Error bounds on the quadrupole moment Θ_xx of cyanuric chloride

Cyanuric chloride, C₃Cl₃N₃, has the SMILES Clc1nc(Cl)nc(Cl)n1, whose order numbers its heavy atoms. It is held planar, with these (y, z) in Å and their images under y → −y: Cl1 (−2.59, 1.49), C2 (−1.11, 0.64), N3 (−1.19, −0.69), C4 (0, −1.28), Cl5 (0, −2.99), N9 (0, 1.37). Ĥ is the Coulomb Hamiltonian of 12 π electrons (78 more are frozen) in 9 orbitals: π₁² π₂² π₃² π₄² π₅² π₆² of Hartree–Fock (RHF) in cc-pVDZ, and the 3 virtual π combinations closest to the STO-3G space. Its rounded integrals define a finite-basis problem, not the continuum one. Energies are in mEh, with totals counted from E(RHF) = −1655.469 Eh. The Fock levels are π₁ −683, π₂ −561, π₃ −561, π₄ −485, π₅ −442 (32% on N9), π₆ −441 (25% each on N3 and N6), π₇ 130 (31% each on C2 and C7), π₈ 132 (42% on C4) and π₉ 351. Percentages are uncertified weights of orbitals on atoms and, below, of vectors in excitations i → a of the RHF determinant (only the largest are listed).

ψ is the lowest of 1292 ¹A₁ states (in C₂v), and A is the quadrupole moment Θ_xx, ½Σq(3x² − r²) over all charges q, about the centre of nuclear charge (in ea₀²). Operators are projected on these states. Atomic orbitals are the valence STO-3G functions, projected on the active orbitals and Löwdin-orthogonalized. Enclose ⟨A⟩ in ψ from the means E, a and standard deviations σ, Δ of Ĥ, A in trial states φ: configuration interaction truncated by excitation rank. A sharp floor under the second level may be used. Bounds are rounded outwards. Widths are taken from the printed bounds; other table entries, intermediate steps and diagnostics use unrounded values.

As an exception, ratios quoted in the text come from the printed numbers. Bounds on sin θ are rounded up, and the worst-case cos θ down.

The one-electron matrix of A has the rounded eigenvalues 1.13, 1.73, 1.74, 2.64 (×2), 2.89, 14.21, 14.23, 14.24, and the nuclei and frozen electrons add −89.53. Filling the unrounded ones from either end with 6 pairs gives A₋ = −64.1 ≤ A ≤ A₊ = 12.2. Shell by shell, RHF gives −89.527 (nuclei and frozen electrons) + 2×2.346 (π₁) + 2×8.411 (π₂) + 2×8.292 (π₃) + 2×12.898 (π₄) + 2×7.141 (π₅) + 2×7.033 (π₆) ≈ 2.72. The determinant's Δ² = 2×2.32² (π₂ → π₇) + 2×2.30² (π₃ → π₈) + 2×1.58² (π₅ → π₈) + 2×1.57² (π₆ → π₇) + 2×1.55² (π₄ → π₉) + 2×1.02² (π₁ → π₉) ≈ 6.18², and its σ² = 240² is 6.1% π₁ π₆ → π₇ π₉, 6.1% π₁ π₅ → π₈ π₉ and 5.6% π₁ π₃ → π₈ π₉. The second ¹A₁ level (44% π₆ → π₇), rounded down, is β = 274. A verified Cholesky factorization of Ĥ − β plus a rank-one term proves that only ψ lies below it (this step needs the whole matrix, and is not timed below).

Write ψ = φ cos θ + χ sin θ, with χ ⊥ φ. Any admixture of levels above β adds to the spread of φ's energy, so (Temple, Eckart) tan θ ≤ σ/(β − E), which for CISD is 84.48/(274 + 63.8): at worst, sin θ = 0.2427 and cos θ = 0.9701. If B ⪰ 0 has mean b in φ, Cauchy–Schwarz gives ⟨B⟩ ≥ ⟨ψ|B|φ⟩²/b ≥ (b cos θ − Δ sin θ)²/b for a positive bracket (Weinhold). Here a = 2.92 and Δ = 5.924. For B = A + 64.1 the bracket is 67.02×0.9701 − 5.924×0.2427 = 63.58, so ⟨A⟩ ≥ −64.1 + 63.58²/67.02 ≈ −3.8. For B = 12.2 − A the bracket is 9.28×0.9701 − 5.924×0.2427 = 7.56, so ⟨A⟩ ≤ 12.2 − 7.56²/9.28 ≈ 6.1.

The same steps for each trial state, with the milliseconds taken to find it, give:
φ | dimension | ms | E | σ | a | Δ | sin θ ≤ | lower | upper
RHF | 1 | <0.1 | 0.0 | 240 | 2.72 | 6.18 | 0.659 | −32.2 | 11.3
CISD | 102 | 0.5 | −63.8 | 84.5 | 2.92 | 5.92 | 0.243 | −3.8 | 6.1
CISDT | 394 | 5 | −65.9 | 70.5 | 2.96 | 5.88 | 0.204 | −2.2 | 5.6
CISDTQ | 879 | 49 | −68.9 | 12.0 | 3.00 | 5.86 | 0.0350 | 2.50 | 3.42
CISDTQ5 | 1197 | 130 | −69.0 | 9.17 | 3.00 | 5.86 | 0.0268 | 2.64 | 3.32

Every interval contains the RHF value, 2.717, so the direction of the correlation shift is not decided. ⟨A⟩ is positive, as CISDTQ is the first to prove. The width at CISDTQ5 is 2.4 times 0.286, the distance from RHF's 2.717 to the uncertified true 3.003.

Diagonalization (uncertified) gives E₀ = −69.00 and ⟨A⟩ = 3.003, and locates the slack. For some of the trial states, the table compares the bound on sin θ that an exact E₀ would allow with the true value, and then shows what the error χ is made of and how much it changes ⟨A⟩:
φ | E − E₀ | Eckart's √((E − E₀)/(β − E₀)) | true sin θ | χ | cosine of χ and (A − a)φ | linear term, sin 2θ ⟨χ, Aφ⟩ | ⟨A⟩ − a
CISD | 5.2 | 0.13 | 0.069 | 42% triples | 0.083 | 0.068 | 0.084
CISDT | 3.1 | 0.096 | 0.048 | 88% quadruples | 0.055 | 0.031 | 0.041
CISDTQ | 0.059 | 0.014 | 0.0050 | 49% 6-fold excitations | 0.034 | 0.0020 | 0.0021
CISDTQ5 | 0.032 | 0.0097 | 0.0035 | 98% 6-fold excitations | 0.014 | 0.00057 | 0.00066

At CISDT, the bound on sin θ is 4.2 times the truth: it allows for an error only 343 above E₀, while the root-mean-square excitation is 1470. For CISDT, (A − a)φ is 91% singles and χ mainly quadruples, and taking the two as parallel overstates the linear term 18-fold.

With CISDTQ5's sin θ ≤ 0.0268, other observables are bounded too:
observable | range | RHF | a | Δ | lower | upper
π population of Cl5, the number of electrons in its atomic orbital | [0, 2] | 1.925 | 1.931 | 0.256 | 1.915 | 1.944
Cl1–C2 spin correlation, the scalar product of the π spins on the two atoms, averaged over its C₂v images | [−0.75, 0.25] | −0.033 | −0.029 | 0.102 | −0.035 | −0.022